From DQ towards DQG, one inequality at a time: triplet stannylene (SnH₂) with H1–Sn–H2 at 150°, (6e, 6o)

The model geometry, chosen for the triplet, is C2v, with these bond lengths in Å: each Sn–H 1.72. Angle: H1–Sn–H2 119°. From there the angle H1–Sn–H2 is set to 150°. H is the Coulomb Hamiltonian of 6 electrons in the 6 natural orbitals of a ³B₁ CASSCF/def2-TZVP (core potential on Sn) solution, with 9 inner orbitals (4 a₁, 1 a₂, 2 b₁, 2 b₂) kept full. This finite model is defined by its integrals in double precision, and its lower bounds say nothing about the continuum.

Orbitals (C2v labels; main atomic weights):
1 (a₁): σ(Sn–H); Sn 5s 56%, H 1s 39%
2 (b₂): σ(Sn–H); H 1s 57%, Sn 5p 41%
3 (b₁): Sn 5pπ
4 (a₁): on Sn; Sn 5p 64%, Sn 5s 21%
5 (a₁): σ*(Sn–H); H 1s 46%, Sn 5p 30%
6 (b₂): σ*(Sn–H); Sn 5p 52%, H 1s 42%

The determinant Φ with occupations |221100⟩ and unpaired spins up lies at −214.4352 hartree. E is H's lowest triplet eigenvalue, in millihartree (mEh) from there, and −E will be called the correlation energy. Starting from the DQ lower bound, how much does each short violated inequality of type G buy?

Energy bounds are rounded outwards (lower ones down, upper ones up). The gaps and percentages that follow come from the printed numbers.

⟨H⟩ is linear in the one- and two-electron density matrices (the moments), so its minimum under conditions that every state obeys is a lower bound, here certified in interval arithmetic. The minimizing moments are called the optimum. With annihilators a, occupations n = a†a and their total N, ⟨B†B⟩ ≥ 0 for any linear combination B of monomials aa (D), a†a† (Q) or a†a (G). With S_z = S = 1, the sum rules are ⟨X(N↑ − 4)⟩ = ⟨X(N↓ − 2)⟩ = ⟨XS₊⟩ = 0 for X = 1 or a†a.

Full CI (51 ³B₁ functions) gives a state Ψ with the leading weights |221100⟩ 0.958, |201120⟩ 0.010, |111111⟩ 0.0087, |201210⟩ 0.0041, |021120⟩ 0.0037, |121110⟩ 0.0036 and occupations 1.974, 1.952, 1.000, 1.000, 0.053, 0.021. Ψ proves E ≤ −37.913 and is numerically exact, so a lower bound's gap to that is its own slack. DQ gives E ≥ −53.46, a gap of 41% of the correlation energy, and DQG gives E ≥ −39.533 (4.3%, in 0.09 s). Each step below finds a few monomials that expose a violation in the last optimum, imposes the condition on all their combinations (a small block of its matrix), and minimizes again. Progress is given as a share of the way from DQ to DQG. Moments are uncertified, and those of the DQ optimum include the occupations 1.966, 1.939, 0.999, 1.005, 0.060, 0.031.

Step 1. The optimum violates G on orbital 3 [Sn 5pπ]. For B = a†₃↑a₃↓, B†B = (1−n₃↑)n₃↓ = n₃↓ − n₃↑n₃↓ has the mean 0.003 in Ψ, but −0.011 in that optimum. Then E ≥ −53.24, up by 0.22, and 1.6% of the way.

Step 2. The optimum violates G on orbitals 3 [Sn 5pπ] and 4 [on Sn]. Take B₁ = a†₄↑a₃↓ and B₂ = a†₃↑a₄↓.
rounded mean of | Ψ | after step 1
B₁†B₁ = n₃↓(1−n₄↑) = n₃↓ − n₃↓n₄↑ | 0.000 | −0.001
B₂†B₂ = (1−n₃↑)n₄↓ = n₄↓ − n₃↑n₄↓ | 0.000 | −0.002
B₁†B₂ = a†₃↓a₄↑a†₃↑a₄↓ = −a†₃↑a†₃↓a₄↓a₄↑ | 0.000 | 0.009
The last column's −0.002 for B₂ is already impossible, and the cross term makes it worse. For B = B₁ − B₂, ⟨B†B⟩ = −0.001 − 0.002 − 2×0.009 = −0.021, against 0.000 in Ψ. Then E ≥ −53.09, up by 0.15, and 2.7% of the way.

Step 3. The optimum violates G on orbitals 1 [σ(Sn–H)], 3 [Sn 5pπ] and 5 [σ*(Sn–H)]. Take B₁ = a†₅↑a₁↓ and B₂ = a†₃↑a₃↓.
rounded mean of | Ψ | after step 2
B₁†B₁ = n₁↓(1−n₅↑) = n₁↓ − n₁↓n₅↑ | 0.965 | 0.959
B₂†B₂ = (1−n₃↑)n₃↓ = n₃↓ − n₃↑n₃↓ | 0.003 | 0.000
B₁†B₂ = a†₁↓a₅↑a†₃↑a₃↓ = −a†₁↓a†₃↑a₅↑a₃↓ | −0.051 | −0.091
In the last column B₂ has a mean square of about zero, which by Cauchy–Schwarz leaves no room for such a cross term. For B = B₁ + 7B₂, ⟨B†B⟩ = 0.959 + 49×0.000 − 14×0.091 = −0.315, against 0.398 in Ψ. Then E ≥ −52.53, up by 0.56, and 6.7% of the way.

Step 4. The optimum violates G on orbitals 5, 6 [σ*(Sn–H)]. Take B₁ = a†₆↑a₅↓ and B₂ = a†₅↑a₆↓.
rounded mean of | Ψ | after step 3
B₁†B₁ = n₅↓(1−n₆↑) = n₅↓ − n₅↓n₆↑ | 0.016 | −0.001
B₂†B₂ = (1−n₅↑)n₆↓ = n₆↓ − n₅↑n₆↓ | 0.003 | −0.004
B₁†B₂ = a†₅↓a₆↑a†₅↑a₆↓ = −a†₅↑a†₅↓a₆↓a₆↑ | −0.007 | −0.012
The last column's −0.004 for B₂ is already impossible, and the cross term makes it worse. For B = B₁ + B₂, ⟨B†B⟩ = −0.001 − 0.004 − 2×0.012 = −0.029, against 0.005 in Ψ. Then E ≥ −50.97, up by 1.56, and 18% of the way.

Step 5. The optimum violates G on orbital 2 [σ(Sn–H)]. For B = a†₂↑a₂↓, B†B = (1−n₂↑)n₂↓ = n₂↓ − n₂↑n₂↓ has the mean 0.006 in Ψ, but −0.006 in that optimum. Then E ≥ −50.69, up by 0.28, and 20% of the way.

Step 6. The optimum violates G on orbitals 5, 6 [σ*(Sn–H)]. Take B₁ = a†₆↑a₆↓ and B₂ = a†₅↑a₅↓.
rounded mean of | Ψ | after step 5
B₁†B₁ = (1−n₆↑)n₆↓ = n₆↓ − n₆↑n₆↓ | 0.006 | 0.001
B₂†B₂ = (1−n₅↑)n₅↓ = n₅↓ − n₅↑n₅↓ | 0.007 | 0.000
B₁†B₂ = a†₆↓a₆↑a†₅↑a₅↓ = a†₅↑a†₆↓a₆↑a₅↓ | −0.006 | −0.007
In the last column B₂ has a mean square of about zero, which by Cauchy–Schwarz leaves no room for such a cross term. For B = B₁ + B₂, ⟨B†B⟩ = 0.001 + 0.000 − 2×0.007 = −0.013, against 0.001 in Ψ. Then E ≥ −50.15, up by 0.54, and 24% of the way.

Step 7. The optimum violates G on orbitals 4 [on Sn] and 5 [σ*(Sn–H)]. For B = a†₅↑a₄↓, B†B = n₄↓(1−n₅↑) = n₄↓ − n₄↓n₅↑ has the mean 0.002 in Ψ, but −0.006 in that optimum. Then E ≥ −50.01, up by 0.14, and 25% of the way.

Step 8. The optimum violates G on orbitals 2 [σ(Sn–H)], 4 [on Sn] and 5, 6 [σ*(Sn–H)]. Take B₁ = a†₅↓a₂↓, B₂ = a†₅↑a₂↑ and B₃ = a†₄↑a₆↑.
rounded mean of | Ψ | after step 7
B₁†B₁ = n₂↓(1−n₅↓) = n₂↓ − n₂↓n₅↓ | 0.966 | 0.962
B₂†B₂ = n₂↑(1−n₅↑) = n₂↑ − n₂↑n₅↑ | 0.964 | 0.954
B₃†B₃ = (1−n₄↑)n₆↑ = n₆↑ − n₄↑n₆↑ | 0.003 | 0.010
B₁†B₂ = a†₂↓a₅↓a†₅↑a₂↑ = −a†₂↓a†₅↑a₅↓a₂↑ | 0.000 | −0.001
B₁†B₃ = a†₂↓a₅↓a†₄↑a₆↑ = a†₂↓a†₄↑a₆↑a₅↓ | −0.046 | −0.104
B₂†B₃ = a†₂↑a₅↑a†₄↑a₆↑ = a†₂↑a†₄↑a₆↑a₅↑ | −0.013 | −0.096
For B = B₁ + B₂ + 7B₃, the last column gives ⟨B†B⟩ = 0.962 + 0.954 + 49×0.010 − 2×0.001 − 14×0.104 − 14×0.096 = −0.396, against 1.251 in Ψ. Then E ≥ −49.61, up by 0.40, and 28% of the way.

Step 9. The optimum violates G on orbitals 2 [σ(Sn–H)], 3 [Sn 5pπ] and 6 [σ*(Sn–H)]. Take B₁ = a†₃↓a₂↓ and B₂ = a†₃↑a₆↑.
rounded mean of | Ψ | after step 8
B₁†B₁ = n₂↓(1−n₃↓) = n₂↓ − n₂↓n₃↓ | 0.972 | 0.964
B₂†B₂ = (1−n₃↑)n₆↑ = n₆↑ − n₃↑n₆↑ | 0.001 | 0.001
B₁†B₂ = a†₂↓a₃↓a†₃↑a₆↑ = a†₂↓a†₃↑a₆↑a₃↓ | −0.024 | −0.079
In the last column the cross term's size exceeds the Cauchy–Schwarz limit √(0.964×0.001) = 0.031. For B = B₁ + 8B₂, ⟨B†B⟩ = 0.964 + 64×0.001 − 16×0.079 = −0.236, against 0.652 in Ψ. Then E ≥ −49.38, up by 0.23, and 29% of the way.

Step 10. The optimum violates G on orbitals 1, 2 [σ(Sn–H)] and 4 [on Sn]. Take B₁ = a†₄↑a₁↓ and B₂ = a†₂↑a₂↓.
rounded mean of | Ψ | after step 9
B₁†B₁ = n₁↓(1−n₄↑) = n₁↓ − n₁↓n₄↑ | 0.004 | 0.005
B₂†B₂ = (1−n₂↑)n₂↓ = n₂↓ − n₂↑n₂↓ | 0.006 | 0.000
B₁†B₂ = a†₁↓a₄↑a†₂↑a₂↓ = −a†₁↓a†₂↑a₄↑a₂↓ | 0.004 | 0.007
In the last column B₂ has a mean square of about zero, which by Cauchy–Schwarz leaves no room for such a cross term. For B = B₁ − B₂, ⟨B†B⟩ = 0.005 + 0.000 − 2×0.007 = −0.009, against 0.002 in Ψ. Then E ≥ −49.02, up by 0.36, and 32% of the way.

Some later steps, taken in the same way:
step | type | the block's lowest eigenvalue | E ≥ | of the way | gap over −E
15 | G | −0.0046 | −48.43 | 36% | 28%
20 | G | −0.0041 | −47.54 | 43% | 25%
30 | G | −0.0029 | −47.22 | 45% | 25%
40 | G | −0.0027 | −46.83 | 48% | 24%

At step 10, withdrawing the block of step 1, 2, 3, 4, 5, 6, 7, 8, 9 or 10 would cost under 0.01, 0.06, 0.23, 1.97, under 0.01, 0.94, 0.04, 0.58, 0.17 or 0.36 mEh. After step 40, the whole matrix still has an eigenvalue of −0.037 in G.